Interstitial ordering on the simple cubic lattice, with a hard core, V₆ and V₇

The infinite simple cubic lattice consists of the integer points (x, y, z), with metric R² = x² + y² + z². Each site has an occupation n = 0 or 1, and H = Σ V nᵢnⱼ, counting each pair once, with couplings labelled by symmetry class. No two particles may form a pair of class 1, 2, 3 or 4. The particles model guest atoms in the tetrahedral holes of an fcc metal, ignoring any lower symmetry of the host.

class | R² | example | pairs per site
1 | 1 | (0,0,0) to (1,0,0) | 3
2 | 2 | (0,0,0) to (1,1,0) | 6
3 | 3 | (0,0,0) to (1,1,1) | 4
4 | 4 | (0,0,0) to (2,0,0) | 3
6 | 6 | (0,0,0) to (2,1,1) | 12
7 | 8 | (0,0,0) to (2,2,0) | 6

Bound the least energy per site E₀ at each filling θ from 0 to close packing, for (V₆, V₇) = (−3, 2).

With spatial averages θ = ⟨n⟩ and P = ⟨nᵢnⱼ⟩, the energy per site is E = 12V₆P₆ + 6V₇P₇. An inequality that holds in every state of a small cluster can be averaged over all the cluster's symmetry images. That makes it a linear constraint on these moments in any configuration, periodic or not. Below, a, b, c, … are the values on a cluster's sites, in order, and brackets give the classes of their pairs. Coexisting domains of two structures attain the chord between their points (θ, E). Kanamori's method proves a chord to be E₀ by writing E minus the chord as a sum of nonnegative terms.

For (−3, 2), E = −36P₆ + 12P₇. A search of periodic cells suggests these structures, with moments (θ, P₆, P₇):
I: the empty lattice; (0, 0, 0); E = 0
II: particles only where 3x + 5y − z ≡ 0 mod 12 (12-site cell); (1/12, 1/36, 1/72); E = −5/6
III: particles only where 4x − y − 2z ≡ 0 mod 9 (9-site cell); (1/9, 1/36, 0); E = −1

On the tetrahedron a (−1,−1,−1), b (1,0,0), c (0,1,0), d (0,0,1) [bc, bd, cd excluded; ab, ac, ad in class 6], the integer N = b+c+d−a has ⟨N⟩ = 2θ and ⟨N²⟩ = 4θ − 6P₆, so N(N−1) ≥ 0 gives L₁ = θ − 3P₆ ≥ 0.
On the 5-site cluster a (0,0,0), b (2,0,0), c (0,2,0), d (2,2,0), e (1,1,2) [ab, ac, bd, cd excluded; ae, be, ce, de in 6; ad, bc in 7], N = a+b+c+d−e has ⟨N⟩ = 3θ and ⟨N²⟩ = 5θ − 8P₆ + 4P₇, so N(N−1) ≥ 0 gives L₂ = θ − 4P₆ + 2P₇ ≥ 0.
Chord I–II is exact, as E + 10θ = 4L₁ + 6L₂ ≥ 0.
On a (0,0,0), b (1,0,0), c (2,0,0), d (0,1,0), e (1,1,0), f (2,1,0), g (0,2,0), k (1,2,0), l (2,2,0), m (0,0,1), o (1,0,1), p (2,0,1), r (0,1,1), s (1,1,1), t (2,1,1), u (0,2,1), v (1,2,1), w (2,2,1), β (1,1,2), add these lines, whose means follow the arrows:
  4(a + c + g + l) − (b + d + e + f + k + m + o + p + r + s + t + u + v + w + β) → θ
  bu + bw + dp + dw + fm + fu + km + kp − 4(at + av + aβ + cr + cv + cβ + go + gt + gβ + lo + lr + lβ) → −40P₆
  mw + pu → 2P₇
  5(bβ + dβ + fβ + kβ) + bv + dt + fr + ko + mt + mv + ou + ow + pr + pv + rw + tu − 4(af + ak + bg + bl + cd + ck + dl + fg) → 0, in a further class 5, with R² = 5
Over 116 allowed states the least sum is −1, so L₃ = 1 + θ − 40P₆ + 2P₇ ≥ 0.
Chord II–III is exact, as E − (−6θ − 1/3) = (17/3)L₂ + (1/3)L₃ ≥ 0.
On a (0,0,−1), b (1,0,−1), c (0,−1,0), d (1,−1,0), e (0,0,0), f (1,0,0), g (2,0,0), k (0,1,0), l (1,1,0), m (0,0,1), o (1,0,1), add:
  g − (a + b + c + d + e + f + k + l + m + o) → −9θ
  ao + bm + cl + dk − (ag + cg + gk + gm) → 0, in class 5
Over 20 allowed states the least sum is −1, so L₄ = 1 − 9θ ≥ 0.
Also 1/9 − θ = (1/9)L₄, so III is close-packed.

So at chemical potential μ the ground state has θ = 1/12 for −10 < μ < −6. A linear program at fixed θ also bounds E₀, starting from the range that the one-site moment leaves each term alone (Fréchet's inequalities). The table gives its bound at the θ of II and III as larger clusters are admitted, and the worst gap there, relative to |E| = 1 of III.

θ | 1/12 | 1/9 | gap
each term alone (Fréchet) | −3 | −4 | 300%
plus L on ≤ 4 sites | −1 | −4/3 | 33%
plus L on ≤ 5 sites | −5/6 | −10/9 | 11%
plus L on ≤ 11 sites | −5/6 | −10/9 | 11%
plus L on ≤ 19 sites | −5/6 | −1 | 0

The searches whose results were kept took 0.3 s, with candidate clusters and inequalities already listed.